¹⁷O in the p1/2–s1/2–d5/2 shell model with pairing and quadrupole forces

¹⁷O is modelled as two protons and three neutrons outside an inert ¹²C core, in the finite basis of the orbits 0p1/2, 1s1/2 and 0d5/2 at ε = 0, 3.1 and 3.9 MeV. They interact only through isovector pairing of time-reversed states, with G = 1 MeV (so that a J = 0 pair in one orbit gains (j + ½)G), and the force −0.4 MeV·(r₁r₂/b²)² P₂(cos θ₁₂) between distinct nucleons, for oscillator orbitals of length b. Bound the ground-state energy E, the lowest of 743 levels.

After allowing for any numerical error, bounds are rounded outwards (lower ones down, upper ones up). Gaps come from the printed numbers.

Diagonal elements of the interaction V, in MeV:
p1/2–p1/2, J = 0, 1: −1.00, 0
p1/2–s1/2, J = 0, 1: 0, 0 (T = 0) and 0, 0 (T = 1)
p1/2–d5/2, J = 2, 3: 0, 0 (T = 0) and 0, 0 (T = 1)
s1/2–s1/2, J = 0, 1: −1.00, 0
s1/2–d5/2, J = 2, 3: 0.16, −0.80 (T = 0) and −0.16, 0.80 (T = 1)
d5/2–d5/2, J = 0…5: −4.12, −0.74, −0.11, 0.46, 0.56, −0.40
Between J = 0 pairs in p1/2, s1/2, d5/2, V ≈ [−1.00, −1.00, −1.73; −1.00, −1.00, −3.12; −1.73, −3.12, −4.12].

Average over all determinants of protons (p1/2)², neutrons (p1/2)² (s1/2)¹. Pair counts times means of the unrounded V, isospin 0 then 1, are 3·0 + 3·(−1.000) for p1/2–p1/2, with a mean of 0 for the other 4 pairs. With Σε = 3.1, this centroid, which E can't exceed, is about 0.10.

H is the sum over 10 pairs of V + (ε₁ + ε₂)/4, whose lowest eigenvalues, with their (J, T), are at least −5.169 (0⁺, 1), −0.048 (0⁺, 1), −0.001 (1⁺, 0) and 0.297 (3⁺, 0). So E ≥ 10·(−5.169) ≥ −51.69. By Sasaki's bound one pair state holds at most (5 − 1)/2 = 2 pairs, so filling the multiplets gives E ≥ 6·(−5.169) + 4·(−0.048) ≥ −31.21.

Minimizing ⟨H⟩ over two-body density matrices that obey necessary conditions gives a lower bound. Coupled to good angular momentum, the matrix has 30 entries, with ⟨T²⟩ ≥ 3/4. D, Q and G require ⟨O†O⟩ ≥ 0 for O = aa, a†a† and a†a, and T1 and T2 require ⟨O†O + OO†⟩ ≥ 0 for a†a†a† and a†a†a, in blocks labelled by the rank, parity and isospin of O. Where a row's optimum clearly violates a block not yet imposed, one is named.
conditions | blocks, largest size | E ≥ | gap | violated eigenvalue | time
D | 16, 3 | −51.69 | 1900% | G(1⁺, 0): −0.90 | 20 ms
DQ | 32, 3 | −51.69 | 1900% | G(1⁺, 0): −0.90 | 30 ms
DG | 36, 3 | −7.24 | 183% | T2(1/2⁻, 1/2): −0.13 | 40 ms
DQG | 52, 3 | −7.24 | 183% | T2(1/2⁻, 1/2): −0.13 | 50 ms
+T1 | 75, 8 | −7.24 | 183% | T2(1/2⁻, 1/2): −0.13 | 90 ms
+T2 | 102, 24 | −5.93 | 133% | – | 0.3 s
From above, Hartree–Fock (90 ms) gives 0.11 and diagonalization in the better parity sector (366 states, 20 ms) gives −2.49. So −5.93 ≤ E ≤ −2.49 MeV, with the lower bound from the +T2 row, whose own certificate isn't printed. Gaps to that upper bound are shares of 2.59 MeV, the trial state's gain below the centroid.

In the trial state, the DQG certificate's squares make up its gap of 4.75 MeV (G 82%, D 18%). Of its 20 G blocks, these matter most. Listed, from unrounded values, are the lowest eigenvalue at the DQ optimum, the MeV lost if the block is dropped, its squares' value in the trial state, and the main transitions in its leading square.
block | eigenvalue | loss | value | transitions
(1⁺, 0) | −0.90 | 5.5 | 1.04 | 91% d5/2→d5/2, 9% s1/2→s1/2
(3⁻, 0) | −0.71 | 1.3 | 0.79 | 78% d5/2→p1/2, 22% p1/2→d5/2
(2⁻, 0) | −0.71 | 0.95 | 0.57 | 78% d5/2→p1/2, 22% p1/2→d5/2
(3⁺, 0) | −0.80 | 0.87 | 0.16 | 56% d5/2→s1/2, 31% s1/2→d5/2, 13% d5/2→d5/2
(1⁻, 0) | −0.79 | 0.76 | 0.43 | 73% s1/2→p1/2, 27% p1/2→s1/2
(0⁻, 0) | −0.79 | 0.47 | 0.14 | 73% s1/2→p1/2, 27% p1/2→s1/2
(2⁺, 0) | −0.80 | 0.44 | 0.06 | 59% d5/2→s1/2, 41% s1/2→d5/2
(0⁺, 1) | 0.54 | 0.43 | 0.64 | 79% d5/2→d5/2, 19% s1/2→s1/2

The orbits' occupations (uncertified), and the number of pairs in the fullest J = 0 isotriplet, with I the total spin:
optimum | p1/2 | s1/2 | d5/2 | pairs | ⟨I²⟩
DQ | 0.93 | 1.19 | 2.87 | 10.00 | −80.2
DQG | 2.02 | 1.05 | 1.94 | 2.52 | 0.0
+T1 | 2.02 | 1.05 | 1.94 | 2.52 | 0.0
+T2 | 2.73 | 0.74 | 1.53 | 2.61 | 0.008
Hartree–Fock | 4.00 | 1.00 | 0 | 3.00 | 0.8
diagonalization | 1.91 | 1.17 | 1.92 | 1.84 | 0.8
The +T2 optimum is still no state, as an odd number of nucleons has ⟨I²⟩ ≥ 3/4.

The lowest level of each of these spins, with the same H, has these two lower bounds and upper bound:
I | DQG | +T2 | E ≤
1/2 | −7.19 | −5.83 | −2.49
3/2 | −6.95 | −5.24 | 2.19
5/2 | −6.40 | −4.11 | −1.31
7/2 | −5.24 | −2.49 | 3.51
9/2 | −3.44 | −0.37 | 4.93
11/2 | −1.04 | 2.45 | 5.12
13/2 | 2.22 | 5.93 | 10.12
These figures can't order I = 3/2, 5/2 or 7/2 against I = 1/2. Above the I = 1/2 level, I = 9/2 lies at 2.12 to 10.76, I = 11/2 lies at 4.94 to 10.95 and I = 13/2 lies at 8.42 to 15.95 MeV.